Two fermions and an impurity in a one-dimensional trap

Two identical fermions A of mass 4 and an atom B of mass 3 move on a continuous line, each in a harmonic trap with ħ = ω = 1. Pairs repel by gδ(x − x′), with g(AB) = 2. E is the second level of even parity of the internal motion, without the centre of mass's ½.

Bounds are rounded outwards (lower ones down, upper ones up). Gaps come from the printed numbers.

In mass-scaled coordinates this is a plane oscillator, where a pair of reduced mass μ makes a δ line of strength γ = g√μ: 2√(12/7) = 2.6186 for AB. Each ordering fills a wedge of angle φ, with cos²φ = 2 × (12/7)/4² = 3/14 (62.425°) for AAB and cos²φ = (12/7) × (12/7)/3² = 16/49 (55.150°) for ABA. Free levels are 3, 5, 5, 7, 7, 7, 9, 9, …, and hard cores on all three pairs give 3 + 180°/62.425° in AAB, so 5 ≤ E ≤ 5.884.

In the free states with (3, 1) and (1, 3) quanta along and across AA, √π V = 2 × 2.6186 × [[0.3518, −0.0090], [−0.0090, 0.5923]] ≈ [[1.842, −0.047], [−0.047, 3.102]], with eigenvalues 1.840 and 3.104, so first order estimates 5 + 1.840/√π = 6.038, beyond even the hard-core value.

Weinstein weakens each line by letting it act on only n Hermite modes. With G their free resolvent, each negative eigenvalue of 1/γ + G(ε) is a level lifted above ε. One mode for each line lifts this level by less than 0.01.

Rayleigh–Ritz with polynomials in each wedge's polar coordinates gives upper bounds. Gaps are relative to the shift from 5, about 0.560.
n | trial functions | lower | upper | gap | time
1 | hard cores | 5.00 | 5.89 | 159% | 20 ms
2 | hard cores | 5.18 | 5.89 | 127% | 20 ms
4 | 36 | 5.5598 | 5.5620 | 0.39% | 30 ms
8 | 78 | 5.5598910 | 5.5598924 | 0.00025% | 40 ms
16 | 170 | 5.55989215 | 5.55989225 | 1.8×10⁻⁵% | 70 ms
So 5.55989215 ≤ E ≤ 5.55989225.

The same methods enclose the other low levels of this symmetry.
level | free | bounds (lower at n = 8) | all cores hard
lowest | 3 | [3.605410, 3.605411] | 1 + 180°/62.425° ≈ 3.883 in AAB
third | 5 | [6.063411, 6.063412] | 1 + 360°/62.425° ≈ 6.767 in AAB
fourth | 7 | [7.091382, 7.091383] | 1 + 360°/55.150° ≈ 7.528 in ABA
fifth | 7 | [7.524237, 7.524242] | 5 + 180°/62.425° ≈ 7.883 in AAB
sixth | 7 | [8.019584, 8.019586] | 3 + 360°/62.425° ≈ 8.767 in AAB

Scaling all couplings:
g(AB) | lower at n = 16 | upper
0.2 | 5.0995062 | 5.0995063
1 | 5.3853369 | 5.3853370
4 | 5.6988338 | 5.6988341
20 | 5.8430578 | 5.8430582